Casimir bounds for Cr₇Ni₆ as a polyhedron of 4 triangles, 3 quadrilaterals and 3 hexagons

Sites 1, 3, 5, 7, 9, 11 are Ni²⁺ (s = 1); sites 2, 4, 6, 8, 10, 12, 13 are Cr³⁺ (s = 3/2). H = Σ J Sᵢ·Sⱼ over 21 bonds (model values, cm⁻¹):
J = 20 on 1–8, 7–8, 8–9
J = 12 on the path 1–2–…–7, the path 9–10–…–13, 1–10, 2–7, 3–13, 4–12, 4–13, 5–12, 6–9, 11–13
Bound E₀, the lowest of its 1.2×10⁷ energies, by splitting H into solvable pieces.

Bounds, including those in the coupled state's steps, are rounded outwards (lower ones down, upper ones up). Gaps, the slack and its shares come from the printed numbers.

If H is a sum of pieces, E₀ is at least the sum of their lowest eigenvalues. S(A) sums the spins on the sites A, so S(A)² = Σ s(s+1) + 2Σ Sᵢ·Sⱼ. Two such spins of sizes a and b, coupled to c (written a ⊗ b → c), have S(A)·S(B) = [c(c+1) − a(a+1) − b(b+1)]/2. Images are under the 6 symmetries generated by (1 7)(4 13)(5 11)(6 10) and (1 9)(2 6)(3 5)(12 13).

Minimizing each bond, E₀ ≥ −15×12×1×(3/2 + 1) − 3×20×1×(3/2 + 1) − 3×12×(3/2)×(3/2 + 1) = −735. That would need S₄·S(3,5,12,13) = −2×2.5 − 2×3.75 = −12.5, below its minimum −9.

A star is a site with some of its neighbours. A linear program shares the couplings among stars:
  6 S₄·S(3,5,12,13) ≥ −6×(3/2)×(5 + 1) = −54; likewise S₁₂·S(4,5,11,13) and S₁₃·S(3,4,11,12)
  12 S₁·S(2,8,10) ≥ −12×1×(9/2 + 1) = −66; likewise S₇·S(2,6,8) and S₉·S(6,8,10)
  8 S₈·S(1,7,9) ≥ −8×(3/2)×(3 + 1) = −48
  6 S₃·S(2,4) ≥ −6×1×(3 + 1) = −24; likewise S₃·S(2,13), S₅·S(4,6), S₅·S(6,12), S₁₁·S(10,12) and S₁₁·S(10,13)
Pairs in several pieces get their full J: 12 + 8 = 20 on 1–8; 2×6 = 12 on 2–3, 3–4, 4–12 (and pairs equivalent by symmetry). So E₀ ≥ −3×54 − 3×66 − 48 − 6×24 = −552. No weights do better: ⟨Sᵢ·Sⱼ⟩ = −1.75 on 1–2, 1–10, 2–7, 6–7, 6–9, 9–10; −2 on 1–8, 7–8, 8–9; −2.5 on 2–3, 5–6, 10–11; −1.5 on 3–4, 3–13, 4–5, 5–12, 11–12, 11–13; −3 on 4–12, 4–13, 12–13 obeys all such inequalities at this energy. But it makes S(4,12,13)² = 11.25 + 2×(−3×3) = −6.75, below its minimum 0.75.

Adding triangles:
  12 S₂·S(1,3,7) ≥ −12×(3/2)×(3 + 1) = −72; likewise S₆·S(5,7,9) and S₁₀·S(1,9,11)
  20 S₈·S(1,7,9) ≥ −20×(3/2)×(3 + 1) = −120
  6 S(3,4,13)² ≥ 0; likewise S(4,5,12)² and S(11,12,13)²
Subtract the squares' s(s+1) terms, 36×3.75 + 18×2 = 171. So E₀ ≥ −3×72 − 120 − 171 = −507. Bicliques such as S(1,7)·S(2,8) gain nothing.

S(A)², S(B)² and S(A)·S(B) commute, so mixed pieces are solvable too, bonded or not:
  −(21/20) S₂·S(3,4,5,6,13) + (21/40) S(3,4,5,6,13)² is least at 3/2 ⊗ 3/2 → 3: −(21/20)×(9/4) + (21/40)×(15/4) = −63/160 [6 images]
  −(21/10) S(2,3)·S(4,12,13) + (21/40) S(2,3)² + (9/8) S(4,12,13)² is least at 1/2 ⊗ 1/2 → 1: −(21/10)×(1/4) + (21/40)×(3/4) + (9/8)×(3/4) = 57/80 [3 images]
  12 S₁·S(2,8,10) + (21/20) S(2,8,10)² is least at 1 ⊗ 9/2 → 7/2: 12×(−11/2) + (21/20)×(99/4) = −3201/80 [3 images]
  (219/20) S₃·S(2,4,13) + (63/40) S(2,4,13)² is least at 1 ⊗ 5/2 → 3/2: (219/20)×(−7/2) + (63/40)×(35/4) = −3927/160 [3 images]
  8 S₈·S(1,7,9) ≥ −8×(3/2)×(3 + 1) = −48
  −(21/20) S(3,5,11)² ≥ −(21/20)×3×4 = −63/5
  −(21/5) S₂·S₈ ≥ −(21/5)×(3/2)×(3/2) = −189/20; likewise S₆·S₈ and S₈·S₁₀
Pairs in several pieces get their full J: 12 + 8 = 20 on 1–8; 219/20 + 3×21/20 − 2×21/20 = 12 on 2–3; 63/20 + 21/20 − 2×21/20 − 21/10 = 0 on 2–4; 21/20 − 21/20 = 0 on 2–5; 21/10 − 2×21/20 = 0 on 2–6; 2×21/10 − 21/5 = 0 on 2–8; 2×21/20 − 21/10 = 0 on 2–12, 3–5, 3–12; 219/20 + 3×21/20 − 21/10 = 12 on 3–4; 63/20 + 3×9/4 + 2×21/20 = 12 on 4–12 (and pairs equivalent by symmetry). Subtract the squares' s(s+1) terms, (1791/40)×(15/4) + (189/40)×2 = 28377/160. So E₀ ≥ −6×63/160 + 3×57/80 − 3×3201/80 − 3×3927/160 − 48 − 63/5 − 3×189/20 − 28377/160 = −2301/5.

Any state's mean energy bounds E₀ from above. A collinear state with 2, 4, 6, 8, 10, 12 down frustrates 3–13, 4–12, 11–13 and gives −3×30 − 2×27 − 13×18 + 2×18 + 27 = −315. In a coupled state Sᵢ acts as gᵢS(A) (projection theorem), with g = 1 at first. Joining A to B adds the energy K times the product S(A)·S(B), where K = Σ J gᵢgⱼ over the bonds between them:
  Align S(1,9,11) to 3: g = 1/3.
  Align S(4,6) to 3: g = 1/2.
  S(4,6) with S₅, 3 ⊗ 1 → 2: product (6 − 12 − 2)/2 = −4, K = 2×12×(1/2) = 12, energy −48; g scales by (12 − 4)/6 = 4/3 and −1/3.
  S₂ with S(4,5,6), 3/2 ⊗ 2 → 7/2: product (15.75 − 3.75 − 6)/2 = 3, K = 0, energy 0; g scales by (3.75 + 3)/15.75 = 3/7 and 4/7.
  S(2,4,5,6) with S₃, 7/2 ⊗ 1 → 5/2: product (8.75 − 15.75 − 2)/2 = −4.5, K = 12×(3/7) + 12×(8/21) = 68/7, energy −306/7; g scales by (15.75 − 4.5)/8.75 = 9/7 and −2/7.
  S(2…6) with S₈, 5/2 ⊗ 3/2 → 4: product (20 − 8.75 − 3.75)/2 = 3.75, K = 0, energy 0; g scales by (8.75 + 3.75)/20 = 5/8 and 3/8.
  S(2…6,8) with S₇, 4 ⊗ 1 → 3: product (12 − 20 − 2)/2 = −5, K = 12×(135/392) + 12×(15/49) + 20×(3/8) = 750/49, energy −3750/49; g scales by (20 − 5)/12 = 5/4 and −1/4.
  S(2…8) with S₁₀, 3 ⊗ 3/2 → 9/2: product (24.75 − 12 − 3.75)/2 = 4.5, K = 0, energy 0; g scales by (12 + 4.5)/24.75 = 2/3 and 1/3.
  S₁₂ with S₁₃, 3/2 ⊗ 3/2 → 0: product (0 − 3.75 − 3.75)/2 = −3.75, K = 12, energy −45.
  S(1,9,11) with S(2…8,10), 3 ⊗ 9/2 → 3/2: product (3.75 − 12 − 24.75)/2 = −16.5, K = 12×(225/784)×(1/3) + 2×20×(5/16)×(1/3) + 3×12×(1/3)×(1/3) + 12×(25/98)×(1/3) = 6077/588, energy < −170.528.
So E₀ ≤ −48 − 306/7 − 3750/49 − 45 − 170.528 < −383.77, with S = 3/2 carried by S(1…11).

method | certified E₀ | relative gap to −415.54
21 bonds | ≥ −735.00 | 77%
+ 73 stars | ≥ −552.00 | 33%
+ 4 triangles | ≥ −507.00 | 22%
+ 6 bicliques | ≥ −507.00 | 22%
20 pieces as above | ≥ −460.20 | 11%
best mixed pieces found on pairs, ≤ 6 connected sites, stars or bicliques (0.2 s) | ≥ −457.47 | 10%
SDP, ⟨O†O⟩ ≥ 0 for O linear in the spins (20 moments, <0.1 s) | ≥ −600.76 | 45%
SDP, O quadratic (602 moments, 0.7 s) | ≥ −425.86 | 2.5%
collinear | ≤ −315.00 | 24%
coupled | ≤ −383.77 | 7.6%
matrix-product state (80 multiplets kept, S = 3/2, 3 s) | ≤ −415.54 | 0

Uncertified ⟨Sᵢ·Sⱼ⟩, averaged over images, in the matrix-product state (coupled state in brackets): −1.67 (−1.65) on 1–2, −1.89 (−1.77) on 1–8, −1.88 (−1.92) on 2–3, −0.90 (−0.62) on 3–4, −1.37 (−1.25) on 4–12. The last split's slack, −415.54 + 460.2 = 44.66, divides among its pieces by how far their means in that state (from unrounded correlations) exceed their minima:
piece | mean | minimum | share with images
−1.05 S₂·S(3,4,5,6,13) + 0.525 S(3,4,5,6,13)² | 1.96 | −63/160 | 32%
−2.1 S(2,3)·S(4,12,13) + 0.525 S(2,3)² + 1.125 S(4,12,13)² | 4.26 | 0.7125 | 24%
10.95 S₃·S(2,4,13) + 1.575 S(2,4,13)² | −22.2 | −3927/160 | 16%
12 S₁·S(2,8,10) + 1.05 S(2,8,10)² | −38.8 | −40.0125 | 8%
−1.05 S(3,5,11)² | −9.2 | −12.6 | 8%
−4.2 S₂·S₈ | −8.4 | −9.45 | 7%
8 S₈·S(1,7,9) | −45.4 | −48 | 6%
Rounding makes the shares total 101%.